Masses 1, 2, 10 and 10 with charges 2, 3, 1 and 3 in a 3D trap, at coupling 0.2

In the 3D continuum (ħ = 1), with no exchange symmetry imposed,
H = p₁²/2 + p₂²/4 + p₃²/20 + p₄²/20 + r₁² + 3r₂²/2 + r₃²/2 + 3r₄²/2 + 1.2/r₁₂ + 0.4/r₁₃ + 1.2/r₁₄ + 0.6/r₂₃ + 1.8/r₂₄ + 0.6/r₃₄.
Bound the lowest energy E.

Final and intermediate bounds are rounded outwards (lower ones down, upper ones up), with their coefficients rounded in the safe direction. Gaps come from the printed bounds.

1. No repulsion. Dropping the positive repulsion leaves independent oscillators, so E ≥ (3/2)(√2 + √6/2 + √10/10 + √30/10) ≥ 5.254.

2. Tangents. By convexity in r², g/r ≥ 3g/(2d) − gr²/(2d³):
d = 1.6: 1.2/r₁₂ ≥ 1.125 − 0.293r₁₂²/2
d = 1.5: 0.4/r₁₃ ≥ 0.4 − 0.119r₁₃²/2
d = 1.4: 1.2/r₁₄ ≥ 1.2857 − 0.438r₁₄²/2
d = 1.4: 0.6/r₂₃ ≥ 0.6428 − 0.219r₂₃²/2
d = 1.3: 1.8/r₂₄ ≥ 2.0769 − 0.820r₂₄²/2
d = 1.3: 0.6/r₃₄ ≥ 0.6923 − 0.274r₃₄²/2
The potential is then at least 6.2227 + Σ Kᵢⱼrᵢ·rⱼ/2, with K = [1.15, 0.293, 0.119, 0.438; 0.293, 1.668, 0.219, 0.82; 0.119, 0.219, 0.388, 0.274; 0.438, 0.82, 0.274, 1.468].

3. A sum of squares. For symmetric B and the mass matrix M, Σ ‖(∇ⱼ + (Br)ⱼ)ψ‖²/(2mⱼ) ≥ 0 says that the kinetic energy plus r·BM⁻¹Br/2 is at least (3/2)Σ Bᵢᵢ/mᵢ. B = [1.06, 0.14, 0.08, 0.28; 0.14, 1.78, 0.17, 0.63; 0.08, 0.17, 1.84, 0.38; 0.28, 0.63, 0.38, 3.41] leaves
K − BM⁻¹B = [0.00812, 0.001, −0.00306, −0.00142; 0.001, 0.02162, 0.00128, −0.00119; −0.00306, 0.00128, 0.01415, −0.00145; −0.00142, −0.00119, −0.00145, 0.0139],
which is diagonally dominant, hence nonnegative. Dropping it, E ≥ 6.2227 + (3/2)(1.06 + 1.78/2 + 1.84/10 + 3.41/10) ≥ 9.935.

4. A Gaussian trial state. In exp(−r·Cr/20), ⟨pᵢ²⟩ = 0.15Cᵢᵢ, and each Cartesian component has the covariance 5C⁻¹. A component of rᵢⱼ has the variance σ² = 5(C⁻¹ᵢᵢ + C⁻¹ⱼⱼ − 2C⁻¹ᵢⱼ), and ⟨1/rᵢⱼ⟩ = √(2/π)/σ. Take C = [10, 2, 1, 3; 2, 17, 2, 7; 1, 2, 15, 5; 3, 7, 5, 31], whose leading minors are 10, 166, 2441, 64787, with C⁻¹ = [6761, −568, −211, −492; −568, 4264, −241, −869; −211, −241, 4587, −665; −492, −869, −665, 2441]/64787.
Kinetic energy: 0.075(10 + 17/2 + 15/10 + 31/10) = 1.7325
Trap: (15/2)(2·6761 + 3·4264 + 4587 + 3·2441)/64787 ≤ 4.4250
Repulsion: √(25914.8/π)·(1.2/√12161 + 0.4/√11770 + 1.2/√10186 + 0.6/√9333 + 1.8/√8443 + 0.6/√8358) ≤ 5.3425
So E ≤ 1.7325 + 4.4250 + 5.3425 = 11.5.

Result: 9.935 ≤ E ≤ 11.5. The gap is 25.1% of the trial energy's rise above step 1, 6.246.

Second case. With no exchange symmetry imposed,
H = p₁²/2 + p₂²/4 + p₃²/20 + p₄²/20 + r₁² + 3r₂²/2 + r₃²/2 + 3r₄²/2 + 3/r₁₂ + 1/r₁₃ + 3/r₁₄ + 1.5/r₂₃ + 4.5/r₂₄ + 1.5/r₃₄.

1. No repulsion. Dropping the positive repulsion leaves independent oscillators, so E ≥ (3/2)(√2 + √6/2 + √10/10 + √30/10) ≥ 5.25.

2. Tangents. By convexity in r², g/r ≥ 3g/(2d) − gr²/(2d³):
d = 1.9: 3/r₁₂ ≥ 2.368 − 0.438r₁₂²/2
d = 2: 1/r₁₃ ≥ 0.75 − 0.125r₁₃²/2
d = 1.8: 3/r₁₄ ≥ 2.5 − 0.515r₁₄²/2
d = 1.7: 1.5/r₂₃ ≥ 1.323 − 0.306r₂₃²/2
d = 1.7: 4.5/r₂₄ ≥ 3.970 − 0.916r₂₄²/2
d = 1.7: 1.5/r₃₄ ≥ 1.323 − 0.306r₃₄²/2
The potential is then at least 12.234 + Σ Kᵢⱼrᵢ·rⱼ/2, with K = [0.922, 0.438, 0.125, 0.515; 0.438, 1.34, 0.306, 0.916; 0.125, 0.306, 0.263, 0.306; 0.515, 0.916, 0.306, 1.263].

3. A sum of squares. B = [0.93, 0.24, 0.07, 0.34; 0.24, 1.55, 0.28, 0.77; 0.07, 0.28, 1.39, 0.41; 0.34, 0.77, 0.41, 2.86] leaves
K − BM⁻¹B = [0.01625, 0.00066, 0.00263, 0.00629; 0.00066, 0.01402, 0.00171, 0.00595; 0.00263, 0.00171, 0.00888, 0.00015; 0.00629, 0.00595, 0.00015, 0.01618],
which is diagonally dominant, hence nonnegative. Dropping it, E ≥ 12.234 + (3/2)(0.93 + 1.55/2 + 1.39/10 + 2.86/10) ≥ 15.42.

4. A Gaussian trial state. Take C = [8, 3, 1, 5; 3, 14, 3, 9; 1, 3, 12, 4; 5, 9, 4, 22], whose leading minors are 8, 103, 1168, 17060, with C⁻¹ = [2518, −234, 8, −478; −234, 1702, −204, −606; 8, −204, 1538, −198; −478, −606, −198, 1168]/17060.
Kinetic energy: 0.075(8 + 14/2 + 12/10 + 22/10) = 1.38
Trap: (15/2)(2·2518 + 3·1702 + 1538 + 3·1168)/17060 ≤ 6.676
Repulsion: √(6824/π)·(3/√4688 + 1/√4040 + 3/√4642 + 1.5/√3648 + 4.5/√4082 + 1.5/√3102) ≤ 10.523
So E ≤ 1.38 + 6.676 + 10.523 ≤ 18.58.

Result: 15.42 ≤ E ≤ 18.58. The gap is 23.7% of the trial energy's rise above step 1, 13.33.